Six-state clock model on the diamond lattice, with J₁, J₂ and J₃

The infinite diamond lattice has sites (0,0,0), (1,1,1), repeated with periods (2,2,0), (2,0,2) and (0,2,2), with metric R² = x² + y² + z². Each site has an angle φ that is a multiple of 60°, and H = Σ 2J cos(φᵢ − φⱼ), counting each pair once, with couplings labelled by symmetry class.

class | R² | example | pairs per site
1 | 3 | (0,0,0) to (1,1,1) | 2
2 | 8 | (0,0,0) to (2,2,0) | 6
3 | 11 | (0,0,0) to (−3,1,1) | 6

Bound the ground-state energy per site, E₀, for (J₁, J₂, J₃) = (−3, −1, 1), (6, 1, −3), (−10, 1, 1) and (2, −1, −2).

With spatial averages C = ⟨2cos(φᵢ − φⱼ)⟩, the energy per site is E = 2J₁C₁ + 6J₂C₂ + 6J₃C₃. An inequality that holds in every state of a small cluster can be averaged over all the cluster's symmetry images. That makes it a linear constraint on these moments in any configuration, periodic or not. Below, a, b, c, … are the values on a cluster's sites, in order, and brackets give the classes of their pairs. Each step adds a constraint that the last optimum violates, and minimizes E again. The steps were picked from a wider search, with the final certificate known.

For (−3, −1, 1), E = −6C₁ − 6C₂ + 6C₃. Term by term, E ≥ −36 at the moments (C₁, C₂, C₃) = (2, 2, −2).
On the right triangle a (0,0,0), b (−2,2,0), c (1,1,1) [ac in class 1; ab in 2; bc in 3], with [ab] for 2cos(a − b), −[ab] − 2[ac] + [bc] ≥ −4 in all 6³ states, so L₁ = 4 − 2C₁ − C₂ + C₃ ≥ 0. It was −4 at the last optimum; now linear programming gives E ≥ −24 at (0, 2, −2).
On the sites of L₁, −2[ab] − [ac] + [bc] ≥ −4 in all 6³ states, so L₂ = 4 − C₁ − 2C₂ + C₃ ≥ 0. It was −2; now E ≥ −20 at (2/3, 2/3, −2).
On the sites of L₁, −[ab] − [ac] + 2[bc] ≥ −4 in all 6³ states, so L₃ = 4 − C₁ − C₂ + 2C₃ ≥ 0. It was −4/3; now E ≥ −18 at (1, 1, −1).
On the rectangle a (2,−2,0), b (0,0,0), c (3,−1,1), d (1,1,1) [ac, bd in 1; ab, cd in 2; ad, bc in 3], −[ab] − [ac] + [ad] + [bc] − [bd] − [cd] ≥ −4 in all 6⁴ states, so L₄ = 2 − C₁ − C₂ + C₃ ≥ 0. It was −1; now E ≥ −12 at (2, 2, 2).
The certificate is E + 12 = 6L₄, in which no term is negative. From above, a search of periodic cells suggests φ = 180° where x ≡ 1 mod 2; otherwise φ = 0° (2-site cell). Per cell 2cos(φᵢ − φⱼ) sums to −8 over 4, 24 over 12 and −24 over 12 pairs, and the moments are (−2, 2, −2), so E₀ = −12.
Relative to the ordering energy (a uniformly random configuration’s energy minus this one’s), 12, the gap went 200%, 100%, 67%, 50%, 0, and dropping one constraint reopens it to 50% (L₄).

For (6, 1, −3), E = 12C₁ + 6C₂ − 18C₃. With L₁ to L₄, E ≥ −72 at (−2, −2, 2).
On (0,0,0), (2,2,0), (3,−1,1) [ab in 2; ac, bc in 3], 2[ab] − 3[ac] − 3[bc] ≥ −8 in all 6³ states, so L₅ = 4 + C₂ − 3C₃ ≥ 0. It was −4; now E ≥ −48 at (−2, −2, 2/3).
On (0,0,0), (2,2,0), (1,1,1) [ac, bc in 1; ab in 2], 2[ab] + 3[ac] + 3[bc] ≥ −8 in all 6³ states, so L₆ = 4 + 3C₁ + C₂ ≥ 0. It was −4, but (−2, 2, 2) still reaches −48.
On the sites of L₁, −[ab] + [ac] − 2[bc] ≥ −4 in all 6³ states, so L₇ = 4 + C₁ − C₂ − 2C₃ ≥ 0. It was −4; now E ≥ −40 at (−4/3, 0, 4/3).
On the tetrahedron a (0,0,0), b (2,2,0), c (3,−1,1), d (1,1,1) [ad, bd in 1; ab, cd in 2; ac, bc in 3], 2[ab] − 2[ac] + [ad] − 2[bc] + [bd] − [cd] ≥ −6 in all 6⁴ states, so L₈ = 6 + 2C₁ + C₂ − 4C₃ ≥ 0. It was −2; now E ≥ −32 at (−2/3, −2, 2/3).
On the centred tetrahedron a (0,0,0), b (2,2,0), c (1,1,1), d (2,0,2), e (0,2,2), add these lines, whose means follow the arrows:
  3([ac] + [bc] + [cd] + [ce]) → 12C₁
  2([ab] + [ad] + [ae] + [bd] + [be] + [de]) → 12C₂
Over 6⁵ states the least sum is −12, so L₉ = 1 + C₁ + C₂ ≥ 0. It was −5/3; now E ≥ −123/4 at (−3/2, 1/2, 7/8).
On the sites of L₄, −[ab] + [ac] − [ad] − [bc] + [bd] − [cd] ≥ −4 in all 6⁴ states, so L₁₀ = 2 + C₁ − C₂ − C₃ ≥ 0. It was −7/8; now E ≥ −30 at (−1, 0, 1).
The certificate is E + 30 = (30/7)L₈ + (18/7)L₉ + (6/7)L₁₀. Take φ = 240° where x + y − z ≡ 0, 5 mod 8; otherwise φ = 60° (4-site cell). Per cell 2cos(φᵢ − φⱼ) sums to −8 over 8, 0 over 24 and 24 over 24 pairs, which matches the optimum, so E₀ = −30.
Relative to the ordering energy, 30, the gap went 140%, 60%, 60%, 33%, 6.7%, 2.5%, 0, and dropping one constraint reopens it to 14% (L₈), 6.7% (L₉) or 2.5% (L₁₀). For general couplings the multipliers are (6J₂ − 2J₁ − 12J₃)/7 on L₈, (10J₁ + 12J₂ + 18J₃)/7 on L₉ and (8J₁ − 24J₂ + 6J₃)/7 on L₁₀. Varying J₂ alone, the proof holds for −1/2 ≤ J₂ ≤ 5/4.

For (−10, 1, 1), E = −20C₁ + 6C₂ + 6C₃. With L₁ to L₁₀, E ≥ −64 at (2, −2, −2).
On the sites of L₆, 2[ab] − 3[ac] − 3[bc] ≥ −8 in all 6³ states, so L₁₁ = 4 − 3C₁ + C₂ ≥ 0. It was −4; now E ≥ −38 at (1, −1, −2).
On the sites of L₅, 2[ab] + 3[ac] + 3[bc] ≥ −8 in all 6³ states, so L₁₂ = 4 + C₂ + 3C₃ ≥ 0. It was −3; now E ≥ −168/5 at (6/5, −2/5, −6/5).
On the sites of L₈, 2[ab] + [ac] − 2[ad] + [bc] − 2[bd] − [cd] ≥ −6 in all 6⁴ states, so L₁₃ = 6 − 4C₁ + C₂ + 2C₃ ≥ 0. It was −8/5; now E ≥ −117/4 at (3/4, −7/4, −5/8).
On the sites of L₉, add:
  −5([ac] + [bc] + [cd] + [ce]) → −20C₁
  2([ab] + [ad] + [ae] + [bd] + [be] + [de]) → 12C₂
Over 6⁵ states the least sum is −20, so L₁₄ = 5 − 5C₁ + 3C₂ ≥ 0. It was −4; now E ≥ −26 at (1, 0, −1).
The certificate is E + 26 = 2L₄ + 2L₁₃ + 2L₁₄. Take φ = 300° where x + y − z ≡ 0, 1 mod 8; otherwise φ = 120° (4-site cell). Per cell 2cos(φᵢ − φⱼ) sums to 8 over 8, 0 over 24 and −24 over 24 pairs, which matches the optimum, so E₀ = −26.
Relative to the ordering energy, 26, the gap went 146%, 46%, 29%, 13%, 0, and dropping one constraint reopens it to 4.6% (L₄), 2.4% (L₁₃) or 13% (L₁₄). The simpler choice of φ = 0° everywhere has moments (2, 2, 2), so the certificate's nonzero terms are L₁₃ = 4 and L₁₄ = 1, and it lies 2·4 + 2·1 = 10 above the lower bound.

For (2, −1, −2), E = 4C₁ − 6C₂ − 12C₃. With L₁ to L₁₄, E ≥ −28 at (2, 2, 2).
The certificate is E + 28 = 4L₁₀ + 2(2 − C₂) + 8(2 − C₃). Take φ = 0° everywhere. Per cell 2cos(φᵢ − φⱼ) sums to 8 over 4, 24 over 12 and 24 over 12 pairs, which matches the optimum, so E₀ = −28.
As C₁ = 2 + L₁₀ − (2 − C₂) − (2 − C₃), and C₁ ≤ 2 always, any configuration within ε of E₀ has 2 − (1/2)ε ≤ C₁ ≤ 2.

The searches whose results were kept took 0.2 s.